A two-dimensional donor with Rashba coupling, in a Zeeman field

In effective atomic units, H = ½p² + 1.5(σ_xp_y − σ_yp_x) − ½σ_z − 1/r, with Pauli matrices σ. Enclose E, the lowest level with J_z = L_z + σ_z/2 = −1/2, in the 2D continuum.

Bounds, including intermediate ones, are rounded outwards (lower ones down, upper ones up), and each ε up to which W ≥ 0 is proved is rounded down. Gaps and percentages come from the printed numbers.

Without the attraction, H₀ has the lowest band ½p² − √((1.5p_y)² + (1.5p_x)² + 0.5²). At its minimum the spin makes an angle with the field whose cosine is 2/9, and the energy is E₀ = −1.5²/2 − 0.5²/4.5 = −85/72.

Absorbing the coupling into a matrix gauge field costs at most (2.25 + 2.25)/2, so the diamagnetic inequality gives E ≥ −2 − 2.25 − 0.5 = −4.75. Giving 0.285p² to the attraction puts its lowest level in this sector, n = 1/2, at −2/0.57. Then the band of H₀ − 0.285p² starts at −1.5²/0.86 − 0.43·0.5²/4.5 ≥ −2.641. Together, E ≥ −6.150. From above, the trial function e^(−λr) with n, m, spin = 1/2, 0, ↓ has ⟨H⟩ = 0.5λ² − 2λ + 0.5, and λ = 2 gives E ≤ −1.5.

To prove E ≥ ε, show that H − ε has no negative eigenvalue. For a share t of the kinetic energy, write H − ε = [t(p² + λ²)/2 − 1/r] + W. The bracket is diagonal in the Sturmians, which are Coulomb functions with the common exponent λ and ⟨1/r⟩ = 1. Its entries are tλn − 1, with n = radial nodes + |m| + ½, so only the first few are negative. If W ≥ 0, then W ≥ WP(PWP)⁻¹PW for any projector P (Aronszajn), and with P on a few Sturmians that leaves a finite matrix. For one function φ, with w = ⟨s, Wφ⟩ on each Sturmian s, the determinant changes sign, so that one negative eigenvalue is lifted, if ⟨φ, Wφ⟩ + Σw²/(tλn − 1) < 0. Sturmians left out of a table have w = 0.

Take t = 0.43, λ = 3 and ε = −4.01. Then the band of H₀ − 0.215p² starts at −1.5²/1.14 − 0.57·0.5²/4.5 ≥ −2.00536. That is at least ε + tλ²/2 = −2.075, so W ≥ 0. For the single Sturmian φ with n, m, spin = 1/2, 0, ↓,
  Wφ = [0.855/r − 0.49 + 1.5(σ_xp_y − σ_yp_x) − ½σ_z]φ.
The table has each operator's element between s and φ at λ = 1. By scaling, w is their sum with the weights −0.49/3 ≈ −0.1633333, 1.5 and −0.5/3 ≈ −0.1666667, plus 0.855 for s = φ.
s (n, m, spin) | overlap | σ_xp_y − σ_yp_x | σ_z | w | tλn − 1 | w²/(tλn − 1)
1/2, 0, ↓ | 1/2 | 0 | −1/2 | 0.85667 | −0.355 | −2.0673
3/2, 0, ↓ | −1/2 | 0 | 1/2 | −0.0016667 | 0.935 | 2.97e-6
3/2, −1, ↑ | 0 | −√2/2 | 0 | −1.0607 | 0.935 | 1.2033
The last column and ⟨φ, Wφ⟩ = 0.85667 add up to −0.0073 < 0. That lifts the bracket's only negative entry, so E ≥ −4.01.

A mixture φ = Σ c·s does better, at t = 0.47, λ = 2.5 and ε = −3.66. Then the band of H₀ − 0.235p² starts at −1.5²/1.06 − 0.53·0.5²/4.5 ≥ −2.15209. That covers ε + tλ²/2 = −2.19125. With ⟨X⟩ for ⟨s, Xφ⟩ at λ = 2.5,
  w = ⟨s, Wφ⟩ = 1.325·n·c + 0.535⟨1⟩ + 1.5⟨σ_xp_y − σ_yp_x⟩ − 0.5⟨σ_z⟩.
s (n, m, spin) | c | ⟨1⟩ | ⟨σ_xp_y − σ_yp_x⟩ | ⟨σ_z⟩ | w | tλn − 1 | w²/(tλn − 1)
1/2, 0, ↓ | 20 | 3.800 | −5.657 | −3.800 | 8.698 | −0.4125 | −183.4
3/2, 0, ↓ | 1 | −3.000 | 0 | 3.000 | −1.118 | 0.7625 | 1.639
3/2, −1, ↑ | 8 | 4.8000 | −14.849 | 4.8000 | −6.206 | 0.7625 | 50.51
5/2, 0, ↓ | −1 | −1.400 | 5.657 | 1.400 | 3.724 | 1.9375 | 7.158
5/2, −1, ↑ | 0 | −2.771 | −1.225 | −2.771 | −1.934 | 1.9375 | 1.931
7/2, 0, ↓ | 0 | 0.6000 | 0 | −0.6000 | 0.6210 | 3.1125 | 0.12
7/2, −1, ↑ | 0 | 0 | 1.732 | 0 | 2.598 | 3.1125 | 2.169
Here Σ cw = 119.5 and the last column sums to −119.9. Their total is negative, so E ≥ −3.66.

Now P takes all Sturmians with n ≤ N. The upper bound is Rayleigh–Ritz's in the same shells, with its own λ, and both are checked in interval arithmetic.
N | functions | λ | t | lower | upper | gap/binding | seconds, given λ
1/2 | 1 | 2.8 | 0.464 | −3.96 | −1.5 | 1.0 | 0.01
3/2 | 3 | 2.7 | 0.447 | −3.698 | −3.51 | 0.076 | 0.01
5/2 | 5 | 2.7 | 0.44 | −3.6468 | −3.623 | 0.0097 | 0.009
9/2 | 9 | 2.7 | 0.439 | −3.641342 | −3.64104 | 1.2e-4 | 0.01
13/2 | 13 | 2.7 | 0.439 | −3.64127524 | −3.6412719 | 1.4e-6 | 0.01
19/2 | 19 | 2.7 | 0.43 | −3.6412745044 | −3.6412745006 | 1.5e-9 | 0.009
The binding energy obeys 2.4607189450 ≤ E₀ − E ≤ 2.4607189489, and relative gaps use its lower end. The earlier lower bounds fall short of the best upper one by 45% (diamagnetic inequality), 102% (shared kinetic energy), 15% (one-function projection) and 0.76% (mixture).

Perturbation theory from −2 adds 0.5 at first order, and −2.25 (|m| = 1) at second order. Its total, −3.750, is below the best lower bound by 4.4% of the binding energy.

At N = 9/2 and λ = 2.7, a small t leaves more Sturmians with tλn < 1, and a large t makes W ≥ 0 fail sooner:
t | 1/(tλ) | W ≥ 0 is proved up to ε = | lower
0.04 | 9.26 | −1.372 | none found
0.1 | 3.70 | −1.665 | −3.6457
0.2 | 1.85 | −2.180 | −3.64211
0.439 | 0.844 | −3.637 | −3.641342
0.71 | 0.522 | −6.484 | −6.49

The best Ritz function's moments (uncertified), with the first trial's in brackets, are ⟨1/r⟩ ≈ 4.17 (4.00), ⟨r⟩ ≈ 0.466 (0.500), ⟨σ_xp_y − σ_yp_x⟩ ≈ −2.28 (0) and ⟨σ_z⟩ ≈ −0.310 (−1.00). The weights of abs(m) = 0 and 1 are 0.6550 and 0.3450.

Varying the Zeeman field:
Zeeman field | E₀ | binding at least | at most
0 | −1.125 | 2.7053 | 2.7056
0.25 | −41/36 | 2.5886 | 2.5887
0.5 | −85/72 | 2.4607 | 2.4608
1 | −97/72 | 2.1773 | 2.1774
2 | −145/72 | 1.5348 | 1.5349

The sector's lowest level of H + gσ_z is concave in g, and its slope is the mean ⟨σ_z⟩. So the chords between lower bounds at ±g and E ≤ −3.6412745006 enclose that mean.
g | lower at g | lower at −g | mean ≥ | ≤
0.1 | −3.6737025769 | −3.6117521264 | −0.325 | −0.295
0.01 | −3.6443881534 | −3.6381899137 | −0.3114 | −0.3084
0.002 | −3.6418949127 | −3.6406552585 | −0.31021 | −0.30962